Weighted clusters for a compass-type model on the J₁–J₂ square lattice, K = (1, 0.8)

Spins 1/2 with Pauli matrices σ = (X, Y, Z) sit on the infinite J₁–J₂ square lattice. Its 2D cell has two sites (A1, A2), and A2(1,0) is A2 shifted by (1,0) cells. Each cell's eight bonds form two symmetry classes:
class 1, K₁ = 1: x-bonds A1–A2(1,0), A1–A2(0,1); y-bonds A1–A2, A1–A2(1,1) (first neighbours, making a connected net)
class 2, K₂ = 0.8: x-bonds A2–A2(1,0), A2–A2(0,1); y-bonds A1–A1(1,0), A1–A1(0,1) (second neighbours, making separate nets)
H = Σ K σᵞᵢσᵞⱼ counts each bond once. Here γ is the bond's own axis. Bound the ground-state energy per site, e.

Bounds are rounded outwards (lower ones down, upper ones up). Unless stated otherwise, gaps and percentages come from the printed numbers.

Let k₁, k₂ be the means of ⟨σᵞσᵞ⟩ over each class. Then e = 2k₁ + 1.6 k₂. A symmetry that permutes the bonds' axes permutes X, Y and Z with them, by a rotation that includes time reversal if the permutation is odd. A site's half of its bonds splits by axis into anticommuting sums, with norms (1, 2.6) at A1. Their squares add, so e ≥ −√(1² + 2.6²) ≥ −2.7857.

Any state bounds e from above. These repeat a unit along the given cell vectors, perhaps with commuting or disjoint gates on top, so that interval arithmetic can evaluate them on the infinite lattice.
optimized unit | repeated by | e ≤
four unentangled spins | (1,1) (1,−1) | −2.0806
four spins with 16 commuting gates exp(−iθSᶻSᶻ), one a bond, in local axes | (1,1) (1,−1) | −2.1083
one 16-site cluster | (2,2) (2,−2) | −2.1006
one 16-site cluster joined by three 4-site gates | (2,2) (2,−2) | −2.1078

For Anderson's cluster bound, spread one cell's total couplings, 4 for k₁ and 3.2 for k₂, over the matching terms in a cluster, to make an operator W. Averaged over its symmetry copies, ⟨W⟩ = 2e in the ground state, so e ≥ λ/2 for its lowest eigenvalue λ. The weights can be tuned, and other terms added with weights that cancel over equivalent places, since neither changes that average. These are six of 50 clusters tried with tuned weights, each the best trade-off of bound and simplicity in its size range, except V, picked as a weaker contrast:
I, a tetrahedron: A1, A2, A1(0,−1), A2(1,0)
II, a class-1 bond with five of its ten neighbours: A1, A2(1,0), A1(1,−1), A1(1,0), A1(0,−1), A2, A2(1,1)
III, A1 with its eight neighbours: A1, A2, A2(1,1), A2(1,0), A2(0,1), A1(1,0), A1(−1,0), A1(0,1), A1(0,−1)
IV, a class-1 bond with nine of its ten neighbours: A1, A2(1,0), A1(1,−1), A1(1,0), A1(0,−1), A2, A2(1,1), A2(2,0), A2(1,−1), A1(−1,0), A1(0,1)
V, a class-2 square with five of its 17 neighbours and two further sites: A1, A1(1,0), A1(1,1), A1(0,1), A2(1,1), A1(−1,0), A1(0,−1), A1(2,1), A1(1,2), A1(−1,−1), A1(2,2)
VI, a class-1 bond with its ten neighbours and one further site: A1, A2(1,0), A1(1,−1), A2(0,1), A1(1,0), A1(0,−1), A2, A2(1,1), A1(−1,1), A1(−1,0), A1(0,1), A2(2,0), A2(1,−1)

The table has certified lower bounds on e, with the number of free weights in brackets. The gap is from a row's best bound to the best trial state's energy, relative to that energy's magnitude, 2.1083.
cluster | sites | bonds by class | equal weights | tuned weights | added pair terms | added four-site terms | gap | seconds
I | 4 | 4+2 | −2.4249 | none free | none free | none free | 15% | <0.1
II | 7 | 8+6 | −2.2947 | −2.2067 (6) | −2.1931 (24) | −2.1864 (138) | 3.7% | 2
III | 9 | 12+8 | −2.1941 | −2.1644 (4) | −2.1533 (21) | not run | 2.1% | 1
IV | 11 | 14+10 | −2.2024 | −2.1483 (11) | −2.1396 (66) | not run | 1.5% | 24
V | 11 | 4+12 | −2.8124 | −2.4975 (3) | −2.2042 (24) | not run | 4.5% | 10
VI | 13 | 18+14 | −2.1743 | −2.1368 (16) | not run | not run | 1.4% | 21
On VI, tuned weights close 57% of the gap from −2.1743. The 9 sites of III beat the 11 of V by 0.0509.

Number the sites of IV from 1 to 11. Each row's terms share its weight evenly.
for | terms | equal weight | mean in a ground state of that W | tuned weight
k₁ | 1–2 | 2/7 | −0.300 | 0.7
k₁ | 1–6, 1–7 | 4/7 | −0.504 | 0.5
k₁ | 2–3 | 2/7 | −0.415 | 0.3
k₁ | 2–4, 2–5 | 4/7 | −0.391 | 1.1
k₁ | 3–8, 3–9 | 4/7 | −0.569 | 0.4
k₁ | 4–7, 5–6 | 4/7 | −0.545 | 0.4
k₁ | 4–8, 5–9 | 4/7 | −0.542 | 0.4
k₁ | 6–10, 7–11 | 4/7 | −0.608 | 0.2
k₂ | 1–4, 1–5 | 0.64 | −0.752 | 0.7
k₂ | 1–10, 1–11 | 0.64 | −0.753 | 0.4
k₂ | 2–6, 2–7 | 0.64 | −0.762 | 0.9
k₂ | 2–8, 2–9 | 0.64 | −0.741 | 0.7
k₂ | 3–4, 3–5 | 0.64 | −0.735 | 0.5
Equal weights let k₁ be −0.608 on 6–10 but −0.300 on the equivalent 1–2. Tuning gives these two terms the weights 0.10 and 0.70, and both means become −0.478 in a mixture of the tuned W's lowest states. With these rounded weights, interval Cholesky factorization proves W ≥ −4.2983, so e ≥ −2.1492. The table's −2.1483 comes from a separate certificate, with the weights tuned to seven decimals.

That optimum still tells apart operators that the lattice makes equivalent. Added terms equalize the sets (a), (b) and (c) in turn, each the best of up to four tried, using 14 of the 55 further free weights.
set | added terms | mean just before its turn | weight
(a) | Y₁Y₃ | 0.712 | −0.21
(a) | Y₅Y₁₀, Y₄Y₁₁ | 0.725 | 0
(a) | X₆X₇ | 0.738 | 0.06
(a) | X₈X₉ | 0.759 | 0.15
(b) | Z₁Z₂ | 0.099 | 0.03
(b) | Z₁Z₆, Z₁Z₇ | 0.088 | −0.05
(b) | Z₂Z₃ | 0.065 | −0.11
(b) | Z₂Z₄, Z₂Z₅ | 0.102 | 0.08
(b) | Z₃Z₈, Z₃Z₉ | 0.102 | 0.05
(b) | Z₄Z₇, Z₅Z₆ | 0.096 | 0
(b) | Z₄Z₈, Z₅Z₉ | 0.097 | 0.02
(b) | Z₆Z₁₀, Z₇Z₁₁ | 0.100 | −0.02
(c) | X₁X₄, X₁X₅ | −0.320 | −0.03
(c) | X₁X₁₁, X₁X₁₀ | −0.308 | 0.11
(c) | Y₂Y₇, Y₂Y₆ | −0.328 | −0.07
(c) | Y₂Y₈, Y₂Y₉ | −0.328 | −0.03
(c) | X₃X₄, X₃X₅ | −0.321 | 0.02
The 13 earlier weights are now 0.81, 0.55, 0.23, 1.31, 0.31, 0.35, 0.32, 0.12, 0.73, 0.41, 1.03, 0.89, 0.14. With this rounding, W ≥ −4.2891, so e ≥ −2.1446, a gain of 0.0046. With unrounded weights, the three steps bring 55.2%, 31.4% and 13.4% of the gain. The table's −2.1396 comes from a separate certificate, with all 66 free weights tuned to seven decimals.

The best lower bound is the table's entry for VI with tuned weights, whose certificate isn't printed. So −2.1368 ≤ e ≤ −2.1083, which is 0.0277 to 0.0562 below the unentangled state's −2.0806. Diagonalizing 16 sites with periods (2,2) (2,−2) gives an uncertified −2.1189.
uncertified mean | optimum of cluster VI | best trial state | difference × coefficient in e
k₁ | −0.4667 | −0.4247 | 0.0840
k₂ | −0.7521 | −0.7868 | −0.0555
The last column adds up to 0.0285, which is cluster VI's gap.

Retuning cluster IV, without added terms, at other values of K₂ gives these bounds, beside its uncertified means:
K₂ | e ≥ | k₁ | k₂
0.2 | −1.3904 | −0.59 | −0.51
0.4 | −1.6119 | −0.57 | −0.59
0.6 | −1.8647 | −0.53 | −0.67
1 | −2.4595 | −0.42 | −0.81
1.2 | −2.7926 | −0.37 | −0.85
1.6 | −3.5017 | −0.29 | −0.91
Used as a trial state at another K₂, the original ground state has energy e + (2k₂)(K₂ − 0.8), which can't be below that row's bound. Since e ≤ −2.1083, K₂ = 1.2 gives k₂ ≥ (−2.7926 + 2.1083)/0.8 ≥ −0.856 and K₂ = 0.4 gives k₂ ≤ (−1.6119 + 2.1083)/(−0.8) ≤ −0.620.